From DQ towards DQG, one inequality at a time: H₃SiSiH₂⁻ with Si1–Si2 at 4 Å, (8e, 8o)

The model geometry is Cs, with these bond lengths in Å: Si1–Si2 2.37; Si1–H1, Si1–H2 1.54; Si2–H3 1.52; Si2–H4, Si2–H5 1.52. Angles: H3–Si2–Si1 122°, H4–Si2–Si1 114°, H1–Si1–Si2 91°. Dihedrals: H3–Si2–Si1–H1 −47°, H4–Si2–Si1–H1 75°, H5–Si2–Si1–H1 −169°. From there Si1–Si2 is set to 4 Å, the pieces moving rigidly. H is the Coulomb Hamiltonian of 8 electrons in the 8 natural orbitals of a ¹A′ CASSCF/def2-SVP solution, with 13 inner orbitals (10 a′, 3 a″) kept full. This finite model is defined by its integrals in double precision, and its lower bounds say nothing about the continuum.

Orbitals (Cs labels; main atomic weights):
1 (a′): σ(Si2–H3); H3 1s 35%, Si2 3p 20%, H1/H2 1s 19%
2 (a′): σ(Si–H); H1/H2 1s 32%, Si1 3p 27%, H3 1s 21%
3 (a″): σ(Si1–H1, Si1–H2); H1/H2 1s 61%, Si1 3p 38%
4 (a′): σ(Si1–Si2); Si2 3p 56%, Si1 3p 21%
5 (a′): σ*(Si1–Si2); Si1 3p 62%, Si2 3p 11%, non-valence 14%
6 (a′): σ*(Si1–H1, Si1–H2); H1/H2 1s 43%, Si1 3p 33%
7 (a″): σ*(Si1–H1, Si1–H2); Si1 3p 55%, H1/H2 1s 38%
8 (a′): σ*(Si2–H3); Si2 3p 42%, H3 1s 38%

The determinant Φ with occupations |22220000⟩ lies at −580.4864 hartree. E is H's lowest singlet eigenvalue, in millihartree (mEh) from there, and −E will be called the correlation energy. Starting from the DQ lower bound, how much does each short violated inequality of type G buy?

Energy bounds are rounded outwards (lower ones down, upper ones up). The gaps and percentages that follow come from the printed numbers.

⟨H⟩ is linear in the one- and two-electron density matrices (the moments), so its minimum under conditions that every state obeys is a lower bound, here certified in interval arithmetic. The minimizing moments are called the optimum. With annihilators a, occupations n = a†a and their total N, ⟨B†B⟩ ≥ 0 for any linear combination B of monomials aa (D), a†a† (Q) or a†a (G). The moments are spin-invariant, and obey the sum rules ⟨X(N − 8)⟩ = ⟨XS_z⟩ = 0 for X = 1 or a†a.

Full CI (924 ¹A′ functions) gives a state Ψ with the leading weights |22220000⟩ 0.927, |22202000⟩ 0.040, |21120110⟩ 0.0057, |22020020⟩ 0.0038, |11220002⟩ 0.0034, |12120110⟩ 0.0033 and occupations 1.980, 1.980, 1.976, 1.915, 0.085, 0.023, 0.021, 0.019. Ψ proves E ≤ −61.29 and is numerically exact, so a lower bound's gap to that is its own slack. DQ gives E ≥ −331.8, a gap of 441% of the correlation energy, and DQG gives E ≥ −64.26 (4.8%, in 0.4 s). Each step below finds a few monomials that expose a violation in the last optimum, imposes the condition on all their combinations (a small block of its matrix), and minimizes again. Progress is given as a share of the way from DQ to DQG. Moments are uncertified, and those of the DQ optimum include the occupations 1.221, 1.377, 1.598, 1.001, 0.999, 0.407, 0.402, 0.994.

Step 1. The optimum violates G on orbitals 3 [σ(Si1–H1, Si1–H2)], 4 [σ(Si1–Si2)] and 7 [σ*(Si1–H1, Si1–H2)]. Take B₁ = a†₇↑a₄↓ and B₂ = a†₃↑a₄↓.
rounded mean of | Ψ | DQ
B₁†B₁ = n₄↓(1−n₇↑) = n₄↓ − n₄↓n₇↑ | 0.948 | 0.177
B₂†B₂ = (1−n₃↑)n₄↓ = n₄↓ − n₃↑n₄↓ | 0.012 | 0.007
B₁†B₂ = −n₄↓a†₃↑a₇↑ | 0.001 | −0.326
In the last column the cross term's size exceeds the Cauchy–Schwarz limit √(0.177×0.007) = 0.035. For B = B₁ + B₂, ⟨B†B⟩ = 0.177 + 0.007 − 2×0.326 = −0.468, against 0.962 in Ψ. Then E ≥ −328.4, up by 3.4, and 1.3% of the way.

Step 2. The optimum violates G on orbitals 2 [σ(Si–H)], 5 [σ*(Si1–Si2)] and 8 [σ*(Si2–H3)]. Take B₁ = a†₈↑a₅↓ and B₂ = a†₂↑a₅↓.
rounded mean of | Ψ | after step 1
B₁†B₁ = n₅↓(1−n₈↑) = n₅↓ − n₅↓n₈↑ | 0.041 | 0.212
B₂†B₂ = (1−n₂↑)n₅↓ = n₅↓ − n₂↑n₅↓ | 0.001 | −0.065
B₁†B₂ = −n₅↓a†₂↑a₈↑ | 0.000 | −0.313
The last column's −0.065 for B₂ is already impossible, and the cross term makes it worse. For B = B₁ + B₂, ⟨B†B⟩ = 0.212 − 0.065 − 2×0.313 = −0.479, against 0.042 in Ψ. Then E ≥ −328.2, up by 0.2, and 1.3% of the way.

Step 3. The optimum violates G on orbitals 3 [σ(Si1–H1, Si1–H2)] and 8 [σ*(Si2–H3)]. For B = a†₃↑a₈↓, B†B = (1−n₃↑)n₈↓ = n₈↓ − n₃↑n₈↓ has the rounded mean 0.000 in Ψ, but −0.215 in that optimum. Then E ≥ −326.7, up by 1.5, and 1.9% of the way.

Step 4. The optimum violates G on orbitals 1 [σ(Si2–H3)], 5 [σ*(Si1–Si2)] and 8 [σ*(Si2–H3)]. Take B₁ = a†₈↑a₅↓ and B₂ = a†₁↑a₅↓.
rounded mean of | Ψ | after step 3
B₁†B₁ = n₅↓(1−n₈↑) = n₅↓ − n₅↓n₈↑ | 0.041 | 0.188
B₂†B₂ = (1−n₁↑)n₅↓ = n₅↓ − n₁↑n₅↓ | 0.001 | −0.049
B₁†B₂ = −n₅↓a†₁↑a₈↑ | 0.000 | 0.345
The last column's −0.049 for B₂ is already impossible, and the cross term makes it worse. For B = B₁ − B₂, ⟨B†B⟩ = 0.188 − 0.049 − 2×0.345 = −0.551, against 0.042 in Ψ. Then E ≥ −320.3, up by 6.4, and 4.3% of the way.

Step 5. The optimum violates G on orbitals 1 [σ(Si2–H3)], 2 [σ(Si–H)] and 8 [σ*(Si2–H3)]. Take B₁ = a†₁↑a₈↓ and B₂ = a†₂↑a₈↓.
rounded mean of | Ψ | after step 4
B₁†B₁ = (1−n₁↑)n₈↓ = n₈↓ − n₁↑n₈↓ | 0.006 | 0.224
B₂†B₂ = (1−n₂↑)n₈↓ = n₈↓ − n₂↑n₈↓ | 0.003 | 0.043
B₁†B₂ = −n₈↓a†₂↑a₁↑ | −0.004 | −0.348
In the last column the cross term's size exceeds the Cauchy–Schwarz limit √(0.224×0.043) = 0.098. For B = B₁ + B₂, ⟨B†B⟩ = 0.224 + 0.043 − 2×0.348 = −0.429, against 0.001 in Ψ. Then E ≥ −319.4, up by 0.9, and 4.6% of the way.

Step 6. The optimum violates G on orbitals 7 [σ*(Si1–H1, Si1–H2)] and 8 [σ*(Si2–H3)]. For B = a†₈↑a₇↓, B†B = n₇↓(1−n₈↑) = n₇↓ − n₇↓n₈↑ has the mean 0.010 in Ψ, but −0.146 in that optimum. Then E ≥ −319.0, up by 0.4, and 4.8% of the way.

Step 7. The optimum violates G on orbitals 2 [σ(Si–H)], 4 [σ(Si1–Si2)] and 6 [σ*(Si1–H1, Si1–H2)]. Take B₁ = a†₄↑a₂↓ and B₂ = a†₄↑a₆↓.
rounded mean of | Ψ | after step 6
B₁†B₁ = n₂↓(1−n₄↑) = n₂↓ − n₂↓n₄↑ | 0.042 | 0.212
B₂†B₂ = (1−n₄↑)n₆↓ = n₆↓ − n₄↑n₆↓ | 0.001 | −0.059
B₁†B₂ = (1 − n₄↑)a†₂↓a₆↓ | 0.000 | −0.278
The last column's −0.059 for B₂ is already impossible, and the cross term makes it worse. For B = B₁ + B₂, ⟨B†B⟩ = 0.212 − 0.059 − 2×0.278 = −0.403, against 0.043 in Ψ. Then E ≥ −316.3, up by 2.7, and 5.8% of the way.

Step 8. The optimum violates G on orbitals 6 [σ*(Si1–H1, Si1–H2)] and 8 [σ*(Si2–H3)]. For B = a†₈↑a₆↓, B†B = n₆↓(1−n₈↑) = n₆↓ − n₆↓n₈↑ has the mean 0.011 in Ψ, but −0.143 in that optimum. Then E ≥ −315.4, up by 0.9, and 6.1% of the way.

Step 9. The optimum violates G on orbitals 3 [σ(Si1–H1, Si1–H2)], 4 [σ(Si1–Si2)], 7 [σ*(Si1–H1, Si1–H2)] and 8 [σ*(Si2–H3)]. Take B₁ = a†₄↑a₃↓ and B₂ = a†₈↑a₇↓.
rounded mean of | Ψ | after step 8
B₁†B₁ = n₃↓(1−n₄↑) = n₃↓ − n₃↓n₄↑ | 0.042 | 0.360
B₂†B₂ = n₇↓(1−n₈↑) = n₇↓ − n₇↓n₈↑ | 0.010 | 0.000
B₁†B₂ = a†₃↓a₄↑a†₈↑a₇↓ = a†₃↓a†₈↑a₇↓a₄↑ | 0.000 | 0.275
In the last column B₂ has a mean square of about zero, which by Cauchy–Schwarz leaves no room for such a cross term. For B = B₁ − B₂, ⟨B†B⟩ = 0.360 + 0.000 − 2×0.275 = −0.190, against 0.052 in Ψ. Then E ≥ −314.2, up by 1.2, and 6.6% of the way.

Step 10. The optimum violates G on orbitals 1 [σ(Si2–H3)], 5 [σ*(Si1–Si2)], 6 [σ*(Si1–H1, Si1–H2)] and 8 [σ*(Si2–H3)]. Take B₁ = a†₁↑a₅↓ and B₂ = a†₈↑a₆↓.
rounded mean of | Ψ | after step 9
B₁†B₁ = (1−n₁↑)n₅↓ = n₅↓ − n₁↑n₅↓ | 0.001 | 0.138
B₂†B₂ = n₆↓(1−n₈↑) = n₆↓ − n₆↓n₈↑ | 0.011 | 0.000
B₁†B₂ = a†₅↓a₁↑a†₈↑a₆↓ = a†₅↓a†₈↑a₆↓a₁↑ | 0.000 | −0.201
In the last column B₂ has a mean square of about zero, which by Cauchy–Schwarz leaves no room for such a cross term. For B = B₁ + B₂, ⟨B†B⟩ = 0.138 + 0.000 − 2×0.201 = −0.264, against 0.012 in Ψ. Then E ≥ −313.7, up by 0.5, and 6.8% of the way.

Some later steps, taken in the same way:
step | type | the block's lowest eigenvalue | E ≥ | of the way | gap over −E
15 | G | −0.16 | −296.9 | 13% | 384%
20 | G | −0.15 | −260.3 | 27% | 325%
30 | G | −0.18 | −241.2 | 34% | 294%
40 | G | −0.075 | −229.4 | 38% | 274%

At step 10, withdrawing the block of step 1, 2, 3, 4, 5, 6, 7, 8, 9 or 10 would cost 5.2, 8.5, 1.7, 6.8, 0.9, under 0.1, 3.9, under 0.1, 1.2 or 0.5 mEh. After step 40, the whole matrix still has an eigenvalue of −1.7 in G.